Bounds from the relative motion of a pair: 5 bosons in a 2D trap at coupling 4

In the 2D continuum and in oscillator units, 5 bosons have H = Σ (pᵢ² + rᵢ²)/2 + Σ 4/rᵢⱼ, with ten pairs. Bound the lowest energy E.

Final and intermediate bounds are rounded outwards (lower ones down, upper ones up), with their coefficients rounded in the safe direction. Gaps come from the printed bounds.

1. Hall and Post's identity. Σ pᵢ² = ((Σ pᵢ)² + Σ (pᵢ − pⱼ)²)/5, and the same holds for positions. So H is the centre of mass, at 1, plus 2/5 of a sum over pairs of h = −∇² + r²/4 + 10/r.

2. The pair. If φu > 0 and Q = r(h − ε)(φu)/φ ≥ 0, then h ≥ ε at that angular momentum, by Barta's inequality. The polynomial u is the series solution of Q = 0, cut off and rounded down.
ε = 5.8, φ = exp(−0.075r²): Q = −ru″ − (1 − 0.3r²)u′ + (10 − 5.5r + 0.2275r³)u.
Then u = 1 + 10r gives Q ≥ 94.5r − 52r² + 0.227r³ + 2.27r⁴ ≥ r(r − 2.731)²(12.625 + 2.27r), term by term.
ε = 6.09, φ = exp(−0.16r²): Q = −ru″ − (1 − 0.64r²)u′ + (10 − 5.45r + 0.1476r³)u.
Then u = 1 + 10r + 23.6r² gives Q ≥ 0.15r + 187.9r² − 98.27r³ + 1.476r⁴ + 3.483r⁵ ≥ r²(r − 2.93)²(21.88 + 3.483r), term by term.
ε = 6.22, φ = exp(−0.2r²): Q = −ru″ − (1 − 0.8r²)u′ + (10 − 5.42r + 0.09r³)u.
Then u = 1 + 10r + 23r² + 20r³ gives Q ≥ 2.58r + 3.8r² + 112r³ − 59.5r⁴ + 2.07r⁵ + 1.8r⁶ ≥ r³(r − 2.96)²(12.72 + 1.8r), term by term.
ε = 6.34, φ = exp(−0.23r²): Q = −ru″ − (1 − 0.92r²)u′ + (10 − 5.42r + 0.0384r³)u.
Then u = 1 + 10r + 23.6r² + 21.2r³ + 7.97r⁴ gives Q ≥ 0.18r + 0.2r² + 0.0304r³ + 23.69r⁴ − 12.97r⁵ + 0.8140r⁶ + 0.3060r⁷ ≥ r⁴(r − 2.98)²(2.637 + 0.3060r), term by term.
The first polynomial gives E ≥ 1 + 4·5.8 = 24.2, and the last E ≥ 1 + 4·6.34 = 26.36.

3. A trial state. With all 5 in exp(−r²/2), the relative motion has the oscillator energy 4, half of it kinetic, and Σ⟨1/rᵢⱼ⟩ = 10·√(π/2) ≤ 12.534.

4. The upper bound. Stretching only the relative coordinates by t gives ⟨H⟩ ≤ 1 + 2/t² + 2t² + 50.136/t. At t = 2.35, E ≤ 33.75.

Result: 26.36 ≤ E ≤ 33.75. Relative to the trial energy's rise above the free level, 33.75 − 5 = 28.75, the gaps are 33.2% (first polynomial) and 25.7% (last polynomial). The pair's numerical solution, which guided each ε, would raise 26.36 to 26.53 (uncertified).

Second case. 5 bosons have H = Σ (pᵢ² + rᵢ²)/2 + Σ 6/rᵢⱼ, with ten pairs.

1. Hall and Post's identity. Σ pᵢ² = ((Σ pᵢ)² + Σ (pᵢ − pⱼ)²)/5, and the same holds for positions. So H is the centre of mass, at 1, plus 2/5 of a sum over pairs of h = −∇² + r²/4 + 15/r.

2. The pair.
ε = 7.5, φ = exp(−0.075r²): Q = −ru″ − (1 − 0.3r²)u′ + (15 − 7.2r + 0.2275r³)u.
Then u = 1 + 15r gives Q ≥ 217.8r − 103.5r² + 0.2275r³ + 3.412r⁴ ≥ r(r − 3.16)²(21.79 + 3.412r), term by term.
ε = 7.7, φ = exp(−0.13r²): Q = −ru″ − (1 − 0.52r²)u′ + (15 − 7.18r + 0.1824r³)u.
Then u = 1 + 15r + 54.4r² gives Q ≥ 0.22r + 716.1r² − 333.9r³ + 2.736r⁴ + 9.922r⁵ ≥ r²(r − 3.259)²(67.407 + 9.922r), term by term.
ε = 7.97, φ = exp(−0.2r²): Q = −ru″ − (1 − 0.8r²)u′ + (15 − 7.17r + 0.09r³)u.
Then u = 1 + 15r + 54.4r² + 80.0r³ + 56.0r⁴ gives Q ≥ 0.23r + 0.45r² + 1.082r³ + 459.7r⁴ − 217.5r⁵ + 7.2r⁶ + 5.04r⁷ ≥ r⁴(r − 3.35)²(40.96 + 5.04r), term by term.
ε = 8.078, φ = exp(−0.24r²): Q = −ru″ − (1 − 0.96r²)u′ + (15 − 7.118r + 0.0196r³)u.
Then u = 1 + 15r + 54.4r² + 80.4r³ + 57.7r⁴ + 21.0r⁵ + 3.52r⁶ gives Q ≥ 0.282r + 0.03r² + 0.0484r³ + 0.0588r⁴ + 0.2056r⁵ + 5.697r⁶ − 3.650r⁷ + 0.4116r⁸ + 0.06899r⁹ ≥ r⁶(r − 2.66)²(0.7786 + 0.06899r), term by term.
The first polynomial gives E ≥ 1 + 4·7.5 = 31, and the last E ≥ 1 + 4·8.078 ≥ 33.31.

3. A trial state. As in the last case.

4. The upper bound. Stretching only the relative coordinates by t gives ⟨H⟩ ≤ 1 + 2/t² + 2t² + 75.204/t. At t = 2.7, E ≤ 43.71.

Result: 33.31 ≤ E ≤ 43.71. Relative to the trial energy's rise above the free level, 43.71 − 5 = 38.71, the gaps are 32.8% (first polynomial) and 26.9% (last polynomial). The pair's numerical solution would raise 33.31 to 33.40 (uncertified).

Third case. 5 bosons have H = Σ (pᵢ² + rᵢ²)/2 + Σ 10/rᵢⱼ, with ten pairs.

1. Hall and Post's identity. Σ pᵢ² = ((Σ pᵢ)² + Σ (pᵢ − pⱼ)²)/5, and the same holds for positions. So H is the centre of mass, at 1, plus 2/5 of a sum over pairs of h = −∇² + r²/4 + 25/r.

2. The pair.
ε = 10.2, φ = exp(−0.05r²): Q = −ru″ − (1 − 0.2r²)u′ + (25 − 10r + 0.24r³)u.
Then u = 1 + 25r gives Q ≥ 615r − 245r² + 0.24r³ + 6r⁴ ≥ r(r − 3.7)²(44.6 + 6r), term by term.
ε = 10.6, φ = exp(−0.125r²): Q = −ru″ − (1 − 0.5r²)u′ + (25 − 10.1r + 0.1875r³)u.
Then u = 1 + 25r + 150r² + 390r³ gives Q ≥ 14.9r + 8380r³ − 3350r⁴ + 28.1r⁵ + 73.1r⁶ ≥ r³(r − 3.79)²(582.1 + 73.1r), term by term.
ε = 10.93, φ = exp(−0.205r²): Q = −ru″ − (1 − 0.82r²)u′ + (25 − 10.11r + 0.0819r³)u.
Then u = 1 + 25r + 153r² + 399r³ + 542r⁴ + 419r⁵ + 188r⁶ gives Q ≥ 2.89r + 1.75r² + 7.171r³ + 24.69r⁴ + 17.67r⁵ + 2214r⁶ − 931.4r⁷ + 34.31r⁸ + 15.39r⁹ ≥ r⁶(r − 3.810)²(151.58 + 15.39r), term by term.
The first polynomial gives E ≥ 1 + 4·10.2 = 41.8, and the last E ≥ 1 + 4·10.93 = 44.72.

3. A trial state. As in the last case.

4. The upper bound. Stretching only the relative coordinates by t gives ⟨H⟩ ≤ 1 + 2/t² + 2t² + 125.34/t. At t = 3.2, E ≤ 60.85.

Result: 44.72 ≤ E ≤ 60.85. Relative to the trial energy's rise above the free level, 60.85 − 5 = 55.85, the gaps are 34.1% (first polynomial) and 28.9% (last polynomial). The pair's numerical solution would raise 44.72 to 45.16 (uncertified).